Ground-state bootstrap of a double well coupled to a harmonic mode

On the whole of ℝ², with ħ = 1, H = ½(p_x² + p_y²) + V and
  V = 0.5(x² − 2)² + 0.25x + 0.5(y − x)².
Bound the ground energy E₀ on both sides.

Bounds, including derived ones, are rounded outwards (lower ones down, upper ones up). Widths, growth factors and percentages come from the printed numbers, and keep two significant digits.

Expanded, V = 0.5x⁴ − 1.5x² − xy + 0.5y² + 0.25x + 2. The partial derivatives of V are
  V_x = 2x³ − 3x − y + 0.25
  V_y = −x + y
Stationarity, ⟨[H, O]⟩ = 0, gives
  O = xp_x: ⟨p_x²⟩ = 2⟨x⁴⟩ − 3⟨x²⟩ − ⟨xy⟩ + 0.25⟨x⟩
  O = yp_y: ⟨p_y²⟩ = −⟨xy⟩ + ⟨y²⟩
  O = p_x: 2⟨x³⟩ − 3⟨x⟩ − ⟨y⟩ + 0.25 = 0
  O = p_y: −⟨x⟩ + ⟨y⟩ = 0
So E₀ = ⟨ε⟩, with ε = 1.5x⁴ − 3x² − 2xy + y² + 0.375x + 2.

Every state has ⟨O†O⟩ ≥ 0, and the ground state also has ⟨O†[H, O]⟩ ≥ 0, as O cannot lower its energy. For O = ∂_x + W, with a polynomial W, these are ⟨P⟩ ≥ 0 and ⟨N⟩ ≥ 0, where
  P = xV_x + W² − W_x, N = ½V_xx − 2WV_x + 0.5|∇W|², and likewise in the other variables.

From below:
  O = ∂_x + 0.5 + 0.8x − 0.6y − 0.2x²: P₁ = 2.04x⁴ − 0.32x³ + 0.24x²y − 2.56x² − 1.96xy + 0.36y² + 1.45x − 0.6y − 0.55
  O = ∂_y + 0.4 − 0.6x + 0.7y − 0.2x²: P₂ = 0.04x⁴ + 0.24x³ − 0.28x²y + 0.2x² − 1.84xy + 1.49y² − 0.48x + 0.56y − 0.54
  ε − 0.5P₁ − 0.5P₂ = 0.46x⁴ + 0.04x³ + 0.02x²y − 1.82x² − 0.1xy + 0.075y² − 0.11x + 0.02y + 2.545
This equals 0.62 + vᵀGv, where the positive pivots of G's Gaussian elimination show that it is a sum of squares:
  v = (y, x², x, 1), G = [0.075, 0.01, −0.05, 0.01; 0.01, 0.46, 0.02, −0.93; −0.05, 0.02, 0.04, −0.055; 0.01, −0.93, −0.055, 1.925], pivots ≈ 0.075, 0.46, 0.0051, 0.026
Hence E₀ ≥ 0.62.

From above:
  O = ∂_x − 0.8 + 2.35x − 0.617y − 0.038x² − 0.278x³: P₃ = 0.077284x⁶ + 0.021128x⁵ + 0.694844x⁴ + 0.343052x³y + 0.2662x³ + 0.046892x²y + 3.4173x² − 3.8999xy + 0.380689y² − 3.434x + 0.9872y − 1.71
  O = ∂_x + 1.47x − 0.282y + 0.001x² + 0.024x³: N₄ = −0.096x⁶ − 0.004x⁵ − 5.733408x⁴ + 1.176x³y − 0.005856x³ + 0.002x²y + 11.925342x² + 1.248xy − 0.564y² − 0.73206x + 0.141y − 0.379788
  O = ∂_y + 0.274 − 2.76x + 0.931y + 0.007x² + 0.781x³: P₅ = 0.609961x⁶ + 0.010934x⁵ − 4.311071x⁴ + 1.454222x³y + 0.389348x³ + 0.013034x²y + 7.621436x² − 6.13912xy + 1.866761y² − 1.51248x + 0.510188y − 0.855924
  O = ∂_y − 0.263x + 0.959y + 0.004x² − 0.009x³: N₆ = −0.0176355x⁴ + 0.018x³y + 0.007784x³ − 0.008x²y − 0.518867x² + 2.444xy − 1.918y² − 0.002104x + 0.994425
  −ε − 0.0005P₃ − 0.283N₄ − 0.0001P₅ − 1.04N₆ + 0.043V_x − 0.54V_y = 0.0270683619x⁶ + 0.0011203426x⁵ + 0.1409790691x⁴ − 0.3518449482x³y + 0.0793898532x³ + 0.0077292506x²y + 0.1622791004x² − 0.892380138xy + 1.1539549794y² + 0.247229388x − 0.6234476188y − 2.9150314036
This equals −3.04 + vᵀGv:
  v = (x³, y, x², x, 1), G = [0.0270683619, −0.1759224741, 0.0005601713, 0.067, 0.046; −0.1759224741, 1.1539549794, 0.0038646253, −0.446190069, −0.3117238094; 0.0005601713, 0.0038646253, 0.0069790691, −0.0063050734, −0.0097; 0.067, −0.446190069, −0.0063050734, 0.1816791004, 0.123614694; 0.046, −0.3117238094, −0.0097, 0.123614694, 0.1249685964], pivots ≈ 0.027, 0.011, 0.0017, 0.0049, 0.028
Hence E₀ ≤ 3.04.

Give weight 1 to x and weight 2 to y and each momentum. Both conditions, for all O up to a total weight, and stationarity, for products of two such O, form a semidefinite program in the moments. Its least and greatest ⟨H⟩ bound E₀, and its duals are checked exactly. The width between the bounds is relative to the zero-point energy, E₀ − min V ≈ 1.89.

constraints | free moments | lower | upper | width | seconds
⟨V⟩ with position moments only | 8 | −0.3574 | none | — | 0.01
weight 2, without ⟨O†[H, O]⟩ ≥ 0 | 6 | 0.73 | none | — | 0.02
weight 2 (6 operators) | 7 | 0.73 | 2.30 | 0.83 | 0.03
weight 3 (10 operators) | 15 | 1.454 | 2.21 | 0.40 | 0.05
weight 4 (20 operators) | 24 | 1.53060 | 1.68 | 0.079 | 0.2
weight 5 (30 operators) | 42 | 1.530746 | 1.53115 | 2.1×10⁻⁴ | 0.5
weight 6 (50 operators) | 55 | 1.53075684 | 1.53075694 | 5.3×10⁻⁸ | 2

Trial states give E₀ ≤ 1.568 (Hartree product) and E₀ ≤ 1.53075688 (44 oscillator states a variable). The bootstrap's upper bound passes the first at weight 5.

With constraints left out at weight 5, each bound's distance from the opposite end of the best interval, [1.53075684, 1.53075688], grows by the factor in brackets:

restriction | lower | upper
no product of two momenta | 1.53063 (×12) | 2.01 (×1200)
⟨O†O⟩ only without momenta | 1.53064 (×11) | 1.553 (×57)
⟨O†O⟩ only to weight 4 | 1.530723 (×3.1) | 1.5332 (×6.2)
no O of weight 5 acts on x | 1.53060 (×14) | 1.68 (×380)
no O of weight 5 acts on y | 1.530678 (×7.3) | 1.545 (×36)

The same constraints bound other means. The further columns are uncertified.

mean of | certified at weight 5 | a loose optimum at weight 2, without ⟨O†[H, O]⟩ ≥ 0 | Hartree product state
x | [−1.1894, −1.1876] | −0.031 | −1.23
y | [−1.1894, −1.1876] | −0.031 | −1.23
x² | [1.67595, 1.67650] | 2.02 | 1.72
y² | [1.9882, 1.9894] | 2.08 | 2.01
xy | [1.51664, 1.51753] | 1.69 | 1.51
x⁴ | [4.0328, 4.0347] | 4.07 | 4.12
p_x² | [1.22418, 1.22512] | 0.39 | 1.28

The variance of y is at least 0.573, so the dipole sum rule makes its polarizability at least 4 × 0.573² ≥ 1.313. A Gaussian with variances 0.18 and 0.5, centred at (−1.2, −1.2), gives E₀ ≤ 1.6075, above the best upper bound by 4.1% of the zero-point energy. The harmonic approximation min V + ½Σω, with min V ≈ −0.357 and ω ≈ 0.94, 3.10, gives 1.663, which is provably too high.